Gap at charge neutrality of a Dirac cone in a hexagonal superlattice with plane group p3

In the infinite plane, H = σ·p + U + mσz with p = −i∇ and

U = −0.3 C₁ + 0.2 C₂
m = 0.2 − 0.2 C₃
C₁ = sin x − sin y − sin(x − y)
C₂ = sin(2x − y) − sin(x − 2y) − sin(x + y)
C₃ = cos 2x + cos 2y + cos(2x − 2y)

The coordinates are the phases of the reciprocal basis vectors b₁ and b₂, the second anticlockwise of the first, and energies are in units of ħ|b₁| times the cone's velocity. Reciprocal vectors G = (h, j) have integer entries, and |G|² = h² + hj + j². Number the bands in order as …, −1, 1, …, continuing from the bare cones. Bound Δ = min E₁(k) − max E₋₁(k).

Bounds, including those on ‖W‖ and |k| below, are rounded outwards (lower ones down, upper ones up). Percentages and bounds on Δ come from the printed numbers.

Subdivision bounds the two entries of W = U + mσz: −0.7 ≤ 0.2 − 0.3 C₁ + 0.2 C₂ − 0.2 C₃ ≤ 1.28 and −1.28 ≤ −0.2 − 0.3 C₁ + 0.2 C₂ + 0.2 C₃ ≤ 0.7. So ‖W‖ ≤ 1.28.

H has no lowest level, so a truncated matrix A gives no bound by itself. In the window |E| < 0.5, and for |k| ≤ 0.578, an omitted wave keeps a margin d = |G| − 0.578 − 1.28 − 0.5. If every d is positive, the omitted block of H − E has an inverse between ±1/d, even while W is being switched on. So by the Schur complement, with N states kept, bands −1 and 1 lie between levels N/2 and N/2 + 1 of A − R and the same levels of A + R, where R = Σ W|p⟩⟨p|W/d over the omitted states. A bound counts only if it falls inside the window. Where a coarse search puts the edges:

states | least d | E₋₁ at Γ, in A | certified | E₁ at Γ, in A | certified
14 | (√3 − 0.578) − 1.78 ≈ −0.63 | −0.1618 | no bound | 0.1618 | no bound
38 | (√7 − 0.578) − 1.78 ≈ 0.29 | −0.1643 | [−0.198, −0.128] | 0.1643 | [0.128, 0.198]
86 | (√13 − 0.578) − 1.78 ≈ 1.25 | −0.16272 | [−0.16310, −0.16234] | 0.16272 | [0.16234, 0.16310]
170 | (√25 − 0.578) − 1.78 ≈ 2.64 | −0.16269 | [−0.16269, −0.16268] | 0.16269 | [0.16268, 0.16269]

In A, E₋₁ is too low with 38 or 86 states and too high with 14 states, and E₁ is too low with 14 states and too high with 38 or 86 states. The lattice's symmetries, with the spin turned to match, leave 1/3 of the zone, a polygon with corners Γ = (0, 0), M′ = (1/2, −1/2), M = (0, 1/2), K′ = (2/3, −1/3) and K = (1/3, 1/3).

k | bare cones | E₋₁ | E₁
Γ | 0, 0 | [−0.163, −0.162] | [0.162, 0.163]
M′ | −0.50, 0.50 | [−0.409, −0.408] | [0.408, 0.409]
K | −0.58, 0.58 | [−0.434, −0.433] | [0.433, 0.434]
K′ | −0.58, 0.58 | [−0.401, −0.400] | [0.400, 0.401]

A is affine in k. On a triangle, the top Ritz value of A + R in the centre's states up to band −1 is convex, and so greatest at a corner. Six triangles give E₋₁ ≤ −0.091:

corners | top Ritz value there
Γ, M, (1/6, 1/6) | −0.092, −0.385, −0.274
Γ, (1/3, −1/6), K | −0.091, −0.232, −0.365
Γ, M′, (1/3, −1/6) | −0.092, −0.381, −0.270
(1/6, 1/6), M, K | −0.274, −0.390, −0.414
(1/3, −1/6), M′, K′ | −0.271, −0.387, −0.382
(1/3, −1/6), K′, K | −0.256, −0.354, −0.342

For E₁, add to A − R a large multiple of the projector on the centre's states up to band −1. By its rank, the least eigenvalue is still at most the level that bounds E₁. That is concave, and so least at a corner. Six triangles give E₁ ≥ 0.091:

corners | least eigenvalue there
Γ, M, (1/6, 1/6) | 0.092, 0.385, 0.274
Γ, (1/3, −1/6), K | 0.091, 0.232, 0.364
Γ, M′, (1/3, −1/6) | 0.092, 0.381, 0.270
(1/6, 1/6), M, K | 0.274, 0.390, 0.414
(1/3, −1/6), M′, K′ | 0.271, 0.387, 0.382
(1/3, −1/6), K′, K | 0.255, 0.354, 0.341

Conversely, E₋₁ ≥ −0.162689 at Γ and E₁ ≤ 0.162689 there too, so Δ ≤ 0.325378. The slack is the distance to that, as a share of its size. Now bisect the worst cell repeatedly, each half keeping its parent's bound if that is better.

triangles | max E₋₁ ≤ | min E₁ ≥ | Δ ≥ | slack | time
6 + 6 | −0.091 | 0.091 | 0.182 | 44% | 0.5 s
24 + 24 | −0.1604 | 0.1604 | 0.3208 | 1.4% | 2.5 s
100 + 100 | −0.162682 | 0.162682 | 0.325364 | 0.0043% | 11 s

So 0.325364 ≤ Δ ≤ 0.325378. Discarding the cells whose bounds rule them out puts the maximum within 0.0046 of Γ and the minimum within 0.0046 of Γ, up to symmetry.